An exciton in one subband of a thick well

The attraction v is the mean of 1/√(r² + z²) over a Gaussian separation z with standard deviation w = 2. In excitonic units the relative motion in the continuum plane has H = −½∇² + V, with V = −v. Enclose E, the lowest level with angular momentum m = 2.

Bounds are rounded outwards (lower ones down, upper ones up), and coefficients so as to lower each tangent and raise the parabola. Gaps and percentages come from the printed numbers.

On radial functions, with measure r dr, H = −½(d²/dr² + (1/r)d/dr) + 2/r² + V. Near 0, v ≈ 0.3989 ln(4.239/r), and far out v ≈ 1/r − 2/r³. Since V ≥ −1/r, the Coulomb level with no nodes, n = 5/2, gives E ≥ −1²/(2·2.5²) = −2/25. V is convex in 1/r, so it lies above its tangent at r = 7, −0.0088 − 0.9038/r. Hence E ≥ −0.0088 − 0.9038²/(2·2.5²) ≥ −0.0742. V is concave in r², so it lies below the parabola −0.1527 + 0.0005496r² that touches at r = 9.5. Its frequency is ω = √0.0010992, so E ≤ −0.1527 + 3ω ≤ −0.0532.

The positive function ψ = r² (r + 0.83)^(0.2324) exp(−0.38r) has
  Hψ/ψ = V − 0.0722 + 0.25/r + 0.788312/(r + 0.83) + 0.08919512/(r + 0.83)².
Interval arithmetic shows that this exceeds −0.0725 everywhere, so by Barta's theorem E does too.
Some values, each from the unrounded v:
r | r·v | V | tangent | parabola | Hψ/ψ
0.3 | 0.319 | −1.06 | −3.02 | −0.153 | 0.466
0.8 | 0.554 | −0.693 | −1.14 | −0.152 | 0.0648
2 | 0.790 | −0.395 | −0.461 | −0.151 | −0.0523
4 | 0.913 | −0.228 | −0.235 | −0.144 | −0.0710
6 | 0.954 | −0.159 | −0.159 | −0.133 | −0.0723
8 | 0.972 | −0.122 | −0.122 | −0.118 | −0.0721
10 | 0.982 | −0.0982 | −0.0992 | −0.0977 | −0.0718
20 | 0.995 | −0.0498 | −0.0540 | 0.0671 | −0.0714
40 | 0.999 | −0.0250 | −0.0314 | 0.727 | −0.0716

Temple's E ≥ ⟨H⟩ − variance/(ρ − ⟨H⟩) needs a floor ρ under all but one level of m = 2. The tangent at r = 13, with n = 7/2, gives −0.00166 − 0.9673²/(2·3.5²) ≥ −0.03986. That is used as ρ. The trial φ = r² (1 + 0.48r)exp(−0.48r) has Hφ = r² (0.6912 − 0.055296r)exp(−0.48r) + Vφ, so ⟨H⟩ ≈ 0.06912 − 0.14026 = −0.07114, the first term being kinetic, with variance 3.14e-5. Subtracting 3.14e-5/0.0313 gives E ≥ −0.0722.

Lehmann's and Ritz's bounds from r² (1 + αr)exp(−αr), with a geometric sequence of α chosen afresh in each row. The moments (uncertified) are Ritz's, and the variance is that of the mixture with the highest Temple bound. Gaps are relative to the binding at the best upper bound.
functions | first α | ratio | ⟨r⟩ | ⟨v⟩ | variance | lower | upper | gap/binding | seconds, given the α
1 | 0.48 | – | 7.86 | 0.140 | 3.1e-5 | −0.0722 | −0.0711 | 0.015 | 0.006
2 | 0.39 | 1.5 | 8.54 | 0.132 | 3.3e-6 | −0.07168 | −0.07157 | 0.0015 | 0.009
3 | 0.46 | 1.2 | 8.43 | 0.133 | 1.4e-6 | −0.071607 | −0.071573 | 4.7e-4 | 0.009
5 | 0.4 | 1.3 | 8.48 | 0.133 | 4.3e-8 | −0.07158811 | −0.07158721 | 1.3e-5 | 0.01
8 | 0.4 | 1.3 | 8.48 | 0.133 | 2.5e-10 | −0.0715872424 | −0.0715872361 | 8.8e-8 | 0.02

So −0.0715872424 ≤ E ≤ −0.0715872361. Half of the variance comes from r < 6.0 with one function, and from r < 1.4 with 8. Relative to the binding energy, the earlier lower bounds fall short of the best upper one by 12% (Coulomb), 3.6% (tangent) and 1.3% (Barta).

Varying w:
w | tangent | parabola | lower | upper
0.7 | −0.0791 | −0.0551 | −0.078280 | −0.078279
1.4 | −0.0767 | −0.0543 | −0.074813 | −0.074812
2 | −0.0742 | −0.0532 | −0.071588 | −0.071587
2.8 | −0.0706 | −0.0515 | −0.067482 | −0.067481
5.6 | −0.0596 | −0.0455 | −0.056172 | −0.056171